Replacing the long-range repulsion in a 14-dot piece of the square lattice by a short-range lower bound

The dots, with one orbital each, lie on a square grid:

 1   2
 3   4   5   6
     7       8   9
    10  11  12  13
            14

The 16 nearest-neighbour bonds are 1–2, 3–4–5–6, 8–9, 10–11–12–13, 1–3, 2–4, 4–7, 6–8, 7–10, 8–12, 9–13 and 12–14. The Hamiltonian is H = −t Σ hᵢⱼ + U Σ nᵢ↑nᵢ↓ + Σ Vᵢⱼnᵢnⱼ, where hᵢⱼ = Σσ (c†ᵢσ cⱼσ + h.c.) hops along a bond. Here t = 1 and U = 8, so energies are in units of t. The last sum has each pair of dots once. At r spacings apart, Vᵢⱼ is 1.6/r rounded to 0.01.

E₀ is the lowest energy of this finite extended Hubbard model with three electrons. How much of the repulsion can a short-range model keep, while staying below it as an operator?

Bounds are rounded outwards (lower ones down, upper ones up), and the uniform repulsion W is rounded down. Errors come from the printed numbers.

Up to one-body terms the repulsion is ½Σᵢⱼ Vᵢⱼnᵢnⱼ, with Vᵢᵢ = U. Some of its rows are:
dot 1: 8.00, 1.60, 1.60, 1.13, 0.72, 0.51, 0.72, 0.44, 0.36, 0.51, 0.44, 0.38, 0.32, 0.32
dot 2: 1.60, 8.00, 1.13, 1.60, 1.13, 0.72, 0.80, 0.57, 0.44, 0.53, 0.51, 0.44, 0.38, 0.36
dot 3: 1.60, 1.13, 8.00, 1.60, 0.80, 0.53, 1.13, 0.51, 0.39, 0.72, 0.57, 0.44, 0.36, 0.38
dot 4: 1.13, 1.60, 1.60, 8.00, 1.60, 0.80, 1.60, 0.72, 0.51, 0.80, 0.72, 0.57, 0.44, 0.44
dot 5: 0.72, 1.13, 0.80, 1.60, 8.00, 1.60, 1.13, 1.13, 0.72, 0.72, 0.80, 0.72, 0.57, 0.51
dot 6: 0.51, 0.72, 0.53, 0.80, 1.60, 8.00, 0.72, 1.60, 1.13, 0.57, 0.72, 0.80, 0.72, 0.53

Put xᵢ = nᵢ − ρᵢ, with ρ = (0.25, 0.23, 0.23, 0.31, 0.11, 0.15, 0.13, 0.28, 0.23, 0.17, 0.19, 0.38, 0.24, 0.1) rounded from the density of H's numerical ground state, so that Σxᵢ = 0; all eigenvalues below are on such neutral vectors. If V − W is positive semidefinite on them, dropping ½x·(V − W)x can only lower the energy. This is Onsager's argument, and it leaves the repulsion W and a one-body potential. The simpler model's ground state, tried in the full H, also gives an upper bound. A uniform on-site W can be as large as V's least eigenvalue, 5.795, whose charge pattern is (0.15, −0.19, −0.19, 0.40, −0.18, 0.24, −0.19, −0.36, 0.19, 0.23, −0.24, 0.52, −0.25, −0.13). With W = 5.79, the dropped term's mean in H's numerical ground state is spread over V's eigenvectors as follows.

eigenvalue v | ⟨x²⟩ along it | ½(v − 5.79)⟨x²⟩
5.795 | 0.2559 | 0.001
5.805 | 0.2574 | 0.002
6.044 | 0.1747 | 0.022
6.136 | 0.1936 | 0.033
6.289 | 0.2093 | 0.052
6.410 | 0.1819 | 0.056
6.694 | 0.1884 | 0.085
6.836 | 0.2140 | 0.112
7.142 | 0.1957 | 0.132
7.376 | 0.1573 | 0.125
8.375 | 0.1206 | 0.156
8.955 | 0.1164 | 0.184
11.141 | 0.0546 | 0.146

A small semidefinite program then chooses, for each of three ranges, a W that is positive semidefinite on neutral vectors and makes that mean nearly least, and V − W ⪰ 0 is checked exactly after rounding. The longest-ranged W is not shown. The table has each entry where some W isn't 0.

dot or pair | V | W on-site | W up to one bond
1 | 8.00 | 5.78 | 7.08
2 | 8.00 | 6.16 | 6.63
3 | 8.00 | 6.20 | 6.55
4 | 8.00 | 5.28 | 6.52
5 | 8.00 | 6.07 | 6.10
6 | 8.00 | 6.01 | 6.82
7 | 8.00 | 6.23 | 6.28
8 | 8.00 | 5.82 | 6.25
9 | 8.00 | 5.99 | 6.40
10 | 8.00 | 5.77 | 7.10
11 | 8.00 | 6.17 | 6.31
12 | 8.00 | 5.39 | 6.68
13 | 8.00 | 6.08 | 6.73
14 | 8.00 | 6.81 | 6.36
1–2 | 1.60 | 0 | 0.55
1–3 | 1.60 | 0 | 0.53
2–4 | 1.60 | 0 | 0.26
3–4 | 1.60 | 0 | 0.27
4–5 | 1.60 | 0 | 0.35
4–7 | 1.60 | 0 | 0.45
5–6 | 1.60 | 0 | 0.48
6–8 | 1.60 | 0 | 0.43
7–10 | 1.60 | 0 | 0.54
8–9 | 1.60 | 0 | 0.14
8–12 | 1.60 | 0 | 0.31
9–13 | 1.60 | 0 | 0.42
10–11 | 1.60 | 0 | 0.55
11–12 | 1.60 | 0 | 0.39
12–13 | 1.60 | 0 | 0.45
12–14 | 1.60 | 0 | 0.43

Each interacting model's energy is certified by Cholesky factorization in every spin sector, in about 0.2 s. The best determinant found gives −4.178, which is 0.326 above the last row's upper bound. Errors are measured from that bound, as shares of this correlation energy.

W | largest eigenvalue of V − W | dropped term's mean in H's state | Σ⟨nᵢ↑nᵢ↓⟩ in the simpler model | E₀ ≥ | E₀ ≤ | lower bound's error
none (Hartree) | 11.14 | 7.823 | 0.15 | −12.906 | −3.289 | 2577%
uniform on-site | 5.35 | 1.106 | 0.03 | −5.675 | −4.421 | 359%
on-site | 5.25 | 0.969 | 0.03 | −5.539 | −4.417 | 317%
up to one bond | 3.73 | 0.430 | 0.03 | −4.968 | −4.464 | 142%
up to two bonds | 1.49 | 0.180 | 0.02 | −4.688 | −4.500 | 56%
all of V | 0.00 | 0.000 | 0.02 | −4.505 | −4.504 | –

Cutting V off in the fluctuations x, while keeping the one-body potential, isn't safe. Taking U alone or U and the bonds' Vᵢⱼ as W leaves least eigenvalues of −2.21 and −2.05 in V − W, and gives energies of about −3.092 and −4.051, both above E₀.